Quantum free energy of scalar vibrations on a three-dimensional net with coordination 4 at T = 1/4

The infinite net has sites A, B and C in each cell (r₁,r₂,r₃). The bonds are A–B, A–C, A–C(0,1,0), A–C(0,0,−1), B–B(1,0,0), B–C(1,0,0) and their translates, where a bare letter means cell 0. Each site has one displacement u, with mass 4 on A, C and 1 on B. Bonds have energy ½κ(u − u′)², with κ = 1 on every bond. With ħ and Boltzmann's constant 1, bound W, the excess of the quantum over the classical free energy per mode.

Bounds are rounded outwards (lower ones down, upper ones up), and the gaps between them come from the printed numbers.

W is the mean of g = T ln(sinh y/y), y = 2√x, over the eigenvalues x = ω² of D, the matrix of force constants with each row divided by the mass of its site. As a sum of T ln(1 + x/ν²) over Matsubara frequencies ν, g(x) has derivatives of alternating sign. The absolute entries of D map the site weights (1, 4, 1) to (11/4, 26, 11/4), at most 13/2 times as much, so x ≤ 13/2.

Each of the two sites A and C has three springs to mass 4 and one spring to mass 1, so Dᵢᵢ = 1 and (D²)ᵢᵢ = 1² + 3×1/16 + 1/4 = 23/16.
Site B has two springs to mass 4 and two springs to mass 1, so Dᵢᵢ = 4 and (D²)ᵢᵢ = 4² + 2×1/4 + 2×1 = 37/2.

For k = 0, 1, …, the moments mₖ = ⟨xᵏ⟩ begin 1, 2, 57/8, 263/8, 64735/384, 348623/384, 10287575/2048, 173706431/6144. The means of (13/2 − x)xᵏ begin 9/2, 47/8, 215/16, 17321/384, 48103/256, 5394067/6144.

A Gauss, Radau or Lobatto rule replaces the spectrum by a few weighted nodes with the same moments up to order K, fixing none, one or both ends of x's range as nodes. The others are the roots of a polynomial that is orthogonal under the weight which vanishes at those ends. The rule integrates a Hermite interpolant of g, whose remainder has one sign, so rules with a node at 0 give lower bounds and the others upper bounds.
K = 1: Lobatto gives (9/13) g(0) + (4/13) g(13/2), so W ≥ 0.213.
   Gauss gives g(2), so W ≤ 0.274.
K = 2: Radau gives (25/57) g(0) + (32/57) g(57/16), so W ≥ 0.246.
   Radau gives (162/187) g(47/36) + (25/187) g(13/2) ≈ 0.164 + 0.093, so W ≤ 0.257.
K = 3: Lobatto gives 0.2971 g(0) + 0.60972 g(215/94) + 0.09314 g(13/2) ≈ 0 + 0.18633 + 0.06466, so W ≥ 0.2509.
   Gauss, from the roots of 200x² − 1192x + 959, gives 0.7424 g(0.9588) + 0.25757 g(5.0012) ≈ 0.10635 + 0.14691, so W ≤ 0.2533.
K = 4: Radau, from the roots of 46032x² − 316192x + 369783, gives 0.1768 g(0) + 0.62485 g(1.4948) + 0.198355 g(5.37419) ≈ 0 + 0.13284 + 0.11947, so W ≥ 0.25231.
   Radau, from the roots of 79728x² − 381036x + 259387, gives 0.67035 g(0.82219) + 0.272857 g(3.95701) + 0.056792 g(13/2) ≈ 0.083481 + 0.129884 + 0.039425, so W ≤ 0.25279.
K = 5: Lobatto, from the roots of x² − 5.895646x + 5.806975, gives 0.1307 g(0) + 0.621785 g(1.24998) + 0.2083 g(4.646) + 0.03923 g(13/2) ≈ 0 + 0.11296 + 0.11230 + 0.02723, so W ≥ 0.25249.
   Gauss, from the roots of 241392x³ − 2153952x² + 4894349x − 2377552, gives 0.55439 g(0.66685) + 0.292222 g(2.62100) + 0.153392 g(5.63519) ≈ 0.056912 + 0.099961 + 0.095748, so W ≤ 0.25263.

Gaps are relative to the last row's midpoint, W ≈ 0.253, and K = 9 is skipped.
K | W ≥ | W ≤ | gap/W
6 | 0.252563 | 0.252594 | 0.012%
7 | 0.2525737 | 0.2525819 | 0.0032%
8 | 0.2525780 | 0.2525801 | 0.00083%
10 | 0.25257916 | 0.25257930 | 5.5×10⁻⁵%
These rules and 16 exact moments took 0.1 s. The Wigner–Kirkwood series begins 1/3 − 19/120 + 526/2835 − 12947/45360 ≈ 0.07511, with growing terms from the second on. Over a range of T, K = 8 gives:
T | W ≥ | W ≤
1 | 0.081024 | 0.081025
1/2 | 0.151108 | 0.151109
1/4 | 0.252578 | 0.252581
1/8 | 0.36412 | 0.36429
1/16 | 0.4591 | 0.4604

Doubling the mass of every B changes the moments to 1, 4/3, 59/24, 131/24, 5207/384, …, and K = 10 then gives 0.18578944 ≤ W′ ≤ 0.18578945. The reduced isotopic partition-function ratio r per B has ln r = 3(W − W′)/T, so 0.8014765 ≤ ln r ≤ 0.8014784, where Bigeleisen and Mayer's first-order formula gives 1.33.